The inverse-distance sum at Be in HBeBr from density matrices under an energy cap

HBeBr is linear, in the order H–Be–Br along z. It has Be–H = 1.32 Å and Be–Br = 1.97 Å. Ĥ is the Coulomb Hamiltonian of 10 electrons (30 more are frozen) in 9 orbitals: 8σ² 9σ² 10σ² 4π⁴ of Hartree–Fock (RHF) in cc-pVDZ, and the 4 virtual combinations closest to the ANO-RCC-MB space. Its rounded integrals define a finite-basis problem, not the continuum one. Energies are in mEh, with totals counted from E(RHF) = −2587.669 Eh. The Fock levels are 8σ −1006 (84% on Br), 9σ −514 (64% on Br), 10σ −476, 4π −431 (93% on Br), 5π 124 (93% on Be), 11σ 240 (68% on Be) and 12σ 691 (54% on Be). Percentages are uncertified weights of orbitals on atoms and, below, of vectors in excitations i → a of the RHF determinant (only the largest are listed).

ψ is the lowest of 1436 ¹A₁ states (in C₂v), and A is the inverse-distance sum at Be, Σ1/r over the active electrons, with r measured from the Be nucleus (in a₀⁻¹). Operators are projected on these states. Enclose ⟨A⟩ in ψ by semidefinite programs over the 570 elements of the one- and two-electron density matrices, given the electron number N, the spin S and an upper bound U on the energy. Bounds are rounded outwards. Widths are taken from the printed bounds; other table entries, intermediate steps and diagnostics use unrounded values.

The one-electron matrix of A has the rounded eigenvalues 0.202, 0.251 (×2), 0.33, 0.372, 0.489 (×2), 0.582, 0.601. Filling the unrounded ones from either end with 5 pairs gives A₋ = 2.81 ≤ A ≤ A₊ = 5.07. Shell by shell, RHF gives 2×0.2972 (8σ) + 2×0.4054 (9σ) + 2×0.4253 (10σ) + 4×0.2633 (4π) ≈ 3.309. Every state has ⟨O†O⟩ ≥ 0 for O ~ aa (D), a†a† (Q) and a†a (G), and ⟨O†O + OO†⟩ ≥ 0 for aaa (T1) and a†aa (T2). For O ~ a†a that keep its spin and spatial symmetry, the eigenstate ψ also obeys 12 Brillouin equations ⟨[Ĥ, O]⟩ = 0 (B) and, being the lowest, stability, ⟨[O†, [Ĥ, O]]⟩ ≥ 0 (St). So ⟨A⟩ lies between the extremes of A over all density matrices that pass these tests and have ⟨Ĥ⟩ ≤ U; no gap is needed. With U = −29.87, from full CI, verified dual solutions give these intervals, whose widths are in units of 0.0147, the distance from RHF's 3.3091 to the uncertified true 3.3238:
conditions | largest block | seconds | energy ≥ | ⟨A⟩ | width
D and occupations ≤ 2 | 21 | 0.79 | −3198 | [2.81, 4.49] | 110
DQ | 21 | 1.1 | −110 | [3.21, 3.69] | 33
DQG | 33 | 2.7 | −34.2 | [3.287, 3.370] | 5.6
DQG + B | 33 | 2.7 | −34.2 | [3.318, 3.340] | 1.5
DQG + T1 + T2 | 245 | 110 | −29.98 | [3.317, 3.331] | 0.95
DQG + T1 + T2 + B | 245 | 100 | −29.98 | [3.3224, 3.3255] | 0.21

B removes 73% of the DQG width. It cannot raise the energy bound, since the relaxed set is closed under orbital rotations. T1 and T2 take the distance from that bound to U from 4.33 to 0.11, for which a square-root law predicts a width of 0.083×√(0.11/4.33) ≈ 0.013; it is 0.014. Keeping occupations between 0 and 2, DQG + B gives [3.314, 3.347] without D, [3.316, 3.355] without Q and [3.31, 3.65] without G.

On states of this N and S, with the squares O†O sorted by O's spin, the DQG certificates read, with rounded multipliers, A − 3.287 ⪰ 0.00472(U − Ĥ) + squares, whose mean in ψ includes 63% from singlet G, 18% from triplet G and 8.8% from singlet D; and 3.370 − A ⪰ 0.00483(U − Ĥ) + squares, whose mean in ψ includes 67% from singlet G, 15% from triplet G and 6.7% from singlet Q. DQG's extreme one-electron density matrices (uncertified) differ most in:
element | of A | at the minimum | in ψ | at the maximum
9σ–11σ | 0.132 | −0.060 | 0.017 | 0.104
4π–5π | 0.053 | 0.009 | 0.040 | 0.085
10σ–12σ | 0.11 | −0.047 | −0.008 | 0.025
8σ–11σ | 0.031 | −0.012 | −0.002 | 0.005
The minimum has |⟨[Ĥ, O]⟩| = 110 for the rotation of 9σ into 11σ, and a violated doublet T2 condition, led by a†(9σ) a(10σ) a(11σ). The maximum has |⟨[Ĥ, O]⟩| = 110 for the rotation of 9σ into 11σ, and a violated doublet T2 condition, led by a†(9σ) a(10σ) a(11σ).

Looser caps give these intervals, beside the extremes over genuine states under the same cap:
cap U | all ¹A₁ states (uncertified) | DQG | DQG + B | DQG + B + St
none | – | [2.81, 5.07] | [3.19, 5.04] | [3.25, 4.25]
0 (RHF) | [3.22, 3.43] | [3.21, 3.45] | [3.303, 3.368] | [3.305, 3.368]
−28.7 (CISD) | [3.303, 3.345] | [3.282, 3.375] | [3.316, 3.342] | [3.316, 3.342]
−29.87 (full CI) | [3.3219, 3.3257] | [3.287, 3.370] | [3.318, 3.340] | [3.318, 3.340]

Under the RHF and CISD caps, DQG + B gives a narrower interval than perfect knowledge of which density matrices belong to states would. With no cap, B and St leave 44% of DQG's interval, and B alone 82%. The RHF value, 3.30909, is first excluded by DQG + B, and DQG + T1 + T2 + B proves that correlation in this space raises ⟨A⟩ by 0.0133 to 0.0165 a₀⁻¹.